Ising chain, with J₁, J₃, J₄ and h

An infinite chain has spins σ = ±1. The energy is the sum over i of w = J₁σᵢ₋₁σᵢ + J₃σᵢ₋₃σᵢ + J₄σᵢ₋₄σᵢ − hσᵢ. Bound the least energy per site, E₀, over all sequences, for (J₁, J₃, J₄, h) = (−1, 4, 1, 1), (−4, 9, 2, 10) and (2, 2, 5, 3).

A sequence is a walk v → v′ on 16 states, the last four symbols, and w(x) is the cost of appending x. For any function u, u(v′) − u(v) telescopes, so E₀ ≥ min [w + u(v′) − u(v)] over all steps. Any cycle's mean cost is an upper bound, and the best u reaches the minimum mean cycle.

For (−1, 4, 1, 1), no step is cheaper than appending + to −−++, so E₀ ≥ −1 − 4 − 1 − 1 = −7.

v | w(+) | w(−)
++++ | 3 | −3
+++− | 5 | −5
++−+ | 3 | −3
++−− | 5 | −5
+−++ | −5 | 5
+−+− | −3 | 3
+−−+ | −5 | 5
+−−− | −3 | 3
−+++ | 1 | −1
−++− | 3 | −3
−+−+ | 1 | −1
−+−− | 3 | −3
−−++ | −7 | 7
−−+− | −5 | 5
−−−+ | −7 | 7
−−−− | −5 | 5

Write the state as abde. A linear program finds the best polynomial u of each degree.
Karp's algorithm finds the cycle (+++−−−), which gives E₀ ≤ −14/3. Gaps are relative to the full range of the energy per site, from the minimum to the maximum mean cycle, 29/3.
Degree 1, 4 coefficients: u = (b + d)/2 gives E₀ ≥ −6, a gap of 14%.
Degree 2, 10 coefficients: u = (3b + 3d − 3a − 4ab − 4ad − 6ae)/6 gives E₀ ≥ −14/3. Then no excess Δ = w + u(v′) − u(v) + 14/3 is negative:

v | u | Δ(+) | Δ(−)
++++ | −11/6 | 23/3 | 11/3
+++− | 1/6 | 8 | 0
++−+ | −3/2 | 23/3 | 11/3
++−− | 1/2 | 8 | 0
+−++ | −3/2 | 5 | 13
+−+− | 1/2 | 8/3 | 20/3
+−−+ | −7/6 | 7/3 | 31/3
+−−− | 5/6 | 0 | 4
−+++ | 23/6 | 0 | 0
−++− | 11/6 | 13/3 | 1/3
−+−+ | 3/2 | 8/3 | 8/3
−+−− | −1/2 | 7 | 3
−−++ | 3/2 | 0 | 12
−−+− | −1/2 | 5/3 | 29/3
−−−+ | −5/6 | 0 | 12
−−−− | −17/6 | 5/3 | 29/3

Δ vanishes along +−−− → −−−+ → −−++ → −+++ → +++− → ++−− → +−−−, which repeats (+++−−−), so E₀ = (J₁ − 3J₃ − J₄)/3 = −14/3. No other cycle ties. A cheapest fault, …(+++−−−) ++++−−− (+++−−−)…, pays 11/3 on ++++ → +++−. Now vary J₃ alone. As E₀ is concave, certificates at the crossings and limits (not shown) prove the whole table.

a ground state | E₀ | range
(+) | J₃ − 1 | J₃ ≤ −1/3
(++++−−−−) | (−3 − J₃)/2 | −1/3 ≤ J₃ ≤ 1
(++++−−−) | (−9 − 5J₃)/7 | 1 ≤ J₃ ≤ 13/6
(+++−−−) | (−2 − 3J₃)/3 | J₃ ≥ 13/6

For (−4, 9, 2, 10), no step is cheaper than appending + to −−++, so E₀ ≥ −4 − 9 − 2 − 10 = −25.

v | w(+) | w(−)
++++ | −3 | 3
+++− | 5 | −5
++−+ | −3 | 3
++−− | 5 | −5
+−++ | −21 | 21
+−+− | −13 | 13
+−−+ | −21 | 21
+−−− | −13 | 13
−+++ | −7 | 7
−++− | 1 | −1
−+−+ | −7 | 7
−+−− | 1 | −1
−−++ | −25 | 25
−−+− | −17 | 17
−−−+ | −25 | 25
−−−− | −17 | 17

Karp's algorithm finds the cycle (+++−−−), which gives E₀ ≤ −11. Gaps are relative to the full range, 28.
Degree 1, 4 coefficients: u = 5b + 5d + e gives E₀ ≥ −15, a gap of 14%.
Degree 2, 10 coefficients: u = 5b + 5d + 5e − 2ad + 2be gives E₀ ≥ −11. Then no excess Δ = w + u(v′) − u(v) + 11 is negative:

v | u | Δ(+) | Δ(−)
++++ | 15 | 8 | 0
+++− | 1 | 24 | 0
++−+ | 9 | 0 | 0
++−− | −5 | 16 | 0
+−++ | 1 | 8 | 36
+−+− | −5 | 8 | 20
+−−+ | −5 | 0 | 36
+−−− | −11 | 0 | 20
−+++ | 19 | 0 | 0
−++− | 5 | 16 | 0
−+−+ | 5 | 0 | 8
−+−− | −9 | 16 | 8
−−++ | 5 | 0 | 36
−−+− | −1 | 0 | 20
−−−+ | −9 | 0 | 44
−−−− | −15 | 0 | 28

Δ vanishes along +−−− → −−−+ → −−++ → −+++ → +++− → ++−− → +−−−, which repeats (+++−−−), so E₀ = (J₁ − 3J₃ − J₄)/3 = −11. Other cycles, such as (++++−−−), have no excess either. In all, 8 steps on 7 states lie on such cycles. The largest eigenvalue of their adjacency matrix is the root 1.1128 of x⁷ − x − 1, whose logarithm, 0.107, is the residual entropy per site. Now vary h ≥ 0 alone.

a ground state | E₀ | range
(+++−−−) | −11 | 0 ≤ h ≤ 10
(++++−−−) | (−67 − h)/7 | 10 ≤ h ≤ 58/3
(+) | 7 − h | h ≥ 58/3

For (2, 2, 5, 3), no step is cheaper than appending + to −−+−, so E₀ ≥ −2 − 2 − 5 − 3 = −12.

v | w(+) | w(−)
++++ | 6 | −6
+++− | 2 | −2
++−+ | 6 | −6
++−− | 2 | −2
+−++ | 2 | −2
+−+− | −2 | 2
+−−+ | 2 | −2
+−−− | −2 | 2
−+++ | −4 | 4
−++− | −8 | 8
−+−+ | −4 | 4
−+−− | −8 | 8
−−++ | −8 | 8
−−+− | −12 | 12
−−−+ | −8 | 8
−−−− | −12 | 12

Karp's algorithm finds the cycle (++++−−−−), which gives E₀ ≤ −5. Gaps are relative to the full range, 17.
Degree 1, 4 coefficients: u = 3e/2 gives E₀ ≥ −9, a gap of 24%.
Degree 2, 10 coefficients: u = (3a + 3b + 3d + 3e − 4ae)/2 gives E₀ ≥ −5. Then no excess Δ = w + u(v′) − u(v) + 5 is negative:

v | u | Δ(+) | Δ(−)
++++ | 4 | 11 | 0
+++− | 5 | 3 | 0
++−+ | 1 | 11 | 0
++−− | 2 | 3 | 0
+−++ | 1 | 11 | 0
+−+− | 2 | 3 | 0
+−−+ | −2 | 11 | 0
+−−− | −1 | 3 | 0
−+++ | 5 | 0 | 9
−++− | −2 | 0 | 17
−+−+ | 2 | 0 | 9
−+−− | −5 | 0 | 17
−−++ | 2 | 0 | 9
−−+− | −5 | 0 | 17
−−−+ | −1 | 0 | 9
−−−− | −8 | 0 | 17

Δ vanishes along −−−− → −−−+ → −−++ → −+++ → ++++ → +++− → ++−− → +−−− → −−−−, which repeats (++++−−−−), so E₀ = (J₁ − J₃ − 2J₄)/2 = −5. The only other such cycle, (++−+−−+−), shares no state with it, so there is no residual entropy. Now vary J₃ alone.

a ground state | E₀ | range
(++−) | (3J₃ − 10)/3 | J₃ ≤ −16/3
(++−+−−+−) | (J₃ − 12)/2 | −16/3 ≤ J₃ ≤ 2
(++++−−−−) | (−8 − J₃)/2 | 2 ≤ J₃ ≤ 4
(++++−−−) | (−22 − 5J₃)/7 | 4 ≤ J₃ ≤ 15/2
(+++−−−) | −1 − J₃ | J₃ ≥ 15/2